Choosing moments to bound the energy of a seven-site cluster with 11 bonds in the attractive Hubbard model

The seven sites have one orbital each, and the 11 bonds are 1–2–…–7, 1–4, 1–6, 2–5, 3–6 and 4–7. The Hamiltonian is H = −t Σ hᵢⱼ + U Σ nᵢ↑nᵢ↓, where hᵢⱼ = Σσ (c†ᵢσ cⱼσ + h.c.) hops along a bond. Here t = 1 and U = −2, so energies are in units of t.

E₀ is the lowest energy of this finite lattice model with seven electrons. Which of 10 families of constraints raise a lower bound on it most?

Bounds are rounded outwards (lower ones down, upper ones up). Unless stated otherwise, gaps and percentages come from the printed numbers.

The one-electron levels are ±3.2287, ±0.7587 and 0 (three times), so seven free electrons leave an open shell, with three in the three orbitals at 0, at a total of −7.97. With the interaction, the best determinant found gives E₀ ≤ −11.903, and a Lanczos vector of spin 1/2 over 1225 determinants gives E₀ ≤ −12.243. Their difference, 0.340, serves as the correlation energy.

A ground state chosen with total Sᶻ = ½ makes the matrix ⟨A†B⟩ positive semidefinite for A, B in any list of operators, and has ⟨A†(Σnᵢ − 7)⟩ = ⟨A†(Sᶻ − ½)⟩ = 0, so the least ⟨H⟩ under these conditions is a lower bound. The first list has 1, cᵢσ, nᵢ, nᵢ↑nᵢ↓, cᵢ↑cᵢ↓, the spins Sᵢ and their adjoints. Averaging over particle–hole conjugation and the 12 permutations of the sites that preserve H leaves 70 unknown moments, and the bound is −13.975, which up to rounding is the free value plus U for three pairs. No state has the optimal moments found. They make site 2 empty, single and double with probabilities p₀ = 0.4999, p₁ = 0.0002 and p₂ = 0.4999, for which Cauchy–Schwarz limits √(⟨h₁₂⟩² + ⟨h₂₃⟩² + ⟨h₂₅⟩²) to √(8p₁)(√p₀ + √p₂) = 0.06, yet they have √(0.911² + 0.911² + 0.911²) = 1.58.

At site 1 the equations of motion are
  [c₁↑, H] = −c₂↑ − c₄↑ − c₆↑ − 2n₁↓c₁↑,
  [n₁↓c₁↑, H] = −2n₁↓c₁↑ − (n₁↓c₂↑ − S⁻₁c₂↓ + c†₂↓c₁↑c₁↓) − (n₁↓c₄↑ − S⁻₁c₄↓ + c†₄↓c₁↑c₁↓) − (n₁↓c₆↑ − S⁻₁c₆↓ + c†₆↓c₁↑c₁↓).
They suggest some of these 10 candidates, each taken together with adjoints, spin-rotated images and i ↔ j:
- Hubbard operators: nᵢ↓cᵢ↑ on the 7 sites
- bond hops: c†ᵢσ cⱼσ′ on the 11 bonds
- spin-dressed electrons: Sᶻᵢcⱼ↑ + S⁻ᵢcⱼ↓ on the 11 bonds
- pair-dressed holes: c†ⱼ↓cᵢ↑cᵢ↓ on the 11 bonds
- exchange operators: Sᵢ·Sⱼ on the 11 bonds
- spin twists: Sᵢ×Sⱼ on the 11 bonds
- distant charge dressings: nᵢcₖ↑ on the 9 pairs i, k two bonds apart
- distant pair dressings: c†ₖ↓cᵢ↑cᵢ↓ on the 9 pairs i, k two bonds apart
- two-site density matrices: ρ ⪰ 0 on the 11 bonds
- three-site density matrices: ρ ⪰ 0 on the 25 connected triples

Each round tries every candidate left. The table gives the share of the remaining gap that it closes, and the best is kept. A row ends when its family is kept. We stop after six rounds. Figures for sets whose bounds aren't printed use unrounded values.

candidate | round 1 | round 2 | round 3 | round 4 | round 5 | round 6
Hubbard operators | 56%
bond hops | 20% | 0% | 3% | 0.4% | 1% | 1%
spin-dressed electrons | 19% | 6% | 16%
pair-dressed holes | 0% | 11% | 15% | 13%
exchange operators | 0% | 0% | <0.1% | 0% | 0% | 0.1%
spin twists | 0% | 0% | 0.5% | 0% | 0% | 0%
distant charge dressings | 0% | 28% | 7% | 5% | 9% | 29%
distant pair dressings | 0% | 28% | 10% | 7% | 12%
two-site density matrices | 18% | 5% | 0% | 0% | 0% | 0%
three-site density matrices | 30% | 49%

round | added | moments | largest block | seconds for the kept set | E₀ ≥ | gap/correlation energy
1 | Hubbard operators | 92 | 10 | 0.04 | −13.003 | 224%
2 | three-site density matrices | 476 | 10 | 0.5 | −12.632 | 114%
3 | spin-dressed electrons | 499 | 20 | 0.4 | −12.570 | 96%
4 | pair-dressed holes | 550 | 30 | 0.5 | −12.527 | 84%
5 | distant pair dressings | 654 | 40 | 0.9 | −12.492 | 73%
6 | distant charge dressings | 748 | 50 | 0.9 | −12.420 | 52%

The distant charge dressings work together with the Hubbard operators: they raise the bound by under 0.001 in round 1, but by 0.215 in round 2. Once the three-site density matrices are in, the gain from distant charge dressings falls from 0.215 to 0.027. Leaving one family out of the final set multiplies its gap by 4.8 (Hubbard operators), 1.40 (three-site density matrices), 1.19 (spin-dressed electrons), 1.25 (pair-dressed holes), 1.46 (distant pair dressings) and 1.41 (distant charge dressings).

Here are some uncertified moments of the optima found, beside the symmetry-averaged trial state's. Spin correlations are left out where the energy needn't fix them yet.

moment | round 1 | round 2 | round 6 | trial state
⟨n₁↑n₁↓⟩ | 0.422 | 0.392 | 0.379 | 0.393
⟨n₂↑n₂↓⟩ | 0.340 | 0.368 | 0.337 | 0.331
⟨n₄↑n₄↓⟩ | 0.378 | 0.312 | 0.317 | 0.233
⟨n₇↑n₇↓⟩ | 0.348 | 0.360 | 0.346 | 0.329
⟨h₁₂⟩ | 0.812 | 0.791 | 0.808 | 0.846
⟨h₁₄⟩ | 0.539 | 0.553 | 0.526 | 0.504
⟨h₄₇⟩ | 0.959 | 0.943 | 0.966 | 1.035
⟨S₁·S₂⟩ | – | −0.058 | −0.047 | −0.058
⟨S₁·S₄⟩ | – | −0.006 | −0.022 | −0.021
⟨S₄·S₇⟩ | – | −0.067 | −0.061 | −0.061

The mean occupations per one-electron orbital, each rounded on its own, are:

level | round 1 | round 2 | round 6 | trial state
−3.2287 | 1.994 | 1.987 | 1.972 | 1.973
−0.7587 | 1.770 | 1.795 | 1.812 | 1.890
0.0000 | 1.000 | 1.000 | 1.000 | 1.000
0.7587 | 0.231 | 0.205 | 0.188 | 0.110
3.2287 | 0.006 | 0.013 | 0.028 | 0.027

With the multipliers checked in interval arithmetic, the families kept give −12.420 ≤ E₀ ≤ −12.243. For other values of U, here is the bracket with the first list and Hubbard operators, and the share of it that one more family closes.

U | −8 | 1 | 2 | 4 | 8 | 16
E₀ ≤ | −28.039 | −6.784 | −5.805 | −4.411 | −2.890 | −1.640
E₀ ≥ | −29.916 | −7.065 | −6.326 | −5.211 | −3.760 | −2.282
bond hops | 0% | 0% | 0% | 0% | 0% | 0%
spin-dressed electrons | 6% | 79% | 75% | 72% | 73% | 73%
pair-dressed holes | 11% | 3% | 2% | 2% | 2% | 2%
exchange operators | 0% | 0% | 0% | 0% | 0% | 0%
spin twists | 0% | 0% | 0% | 0% | 0% | 0%
distant charge dressings | 23% | 29% | 22% | 16% | 10% | 4%
distant pair dressings | 20% | 19% | 12% | 7% | 3% | 1%
two-site density matrices | 9% | 0% | 0% | 0% | 0% | 0%
three-site density matrices | 44% | 64% | 59% | 59% | 64% | 69%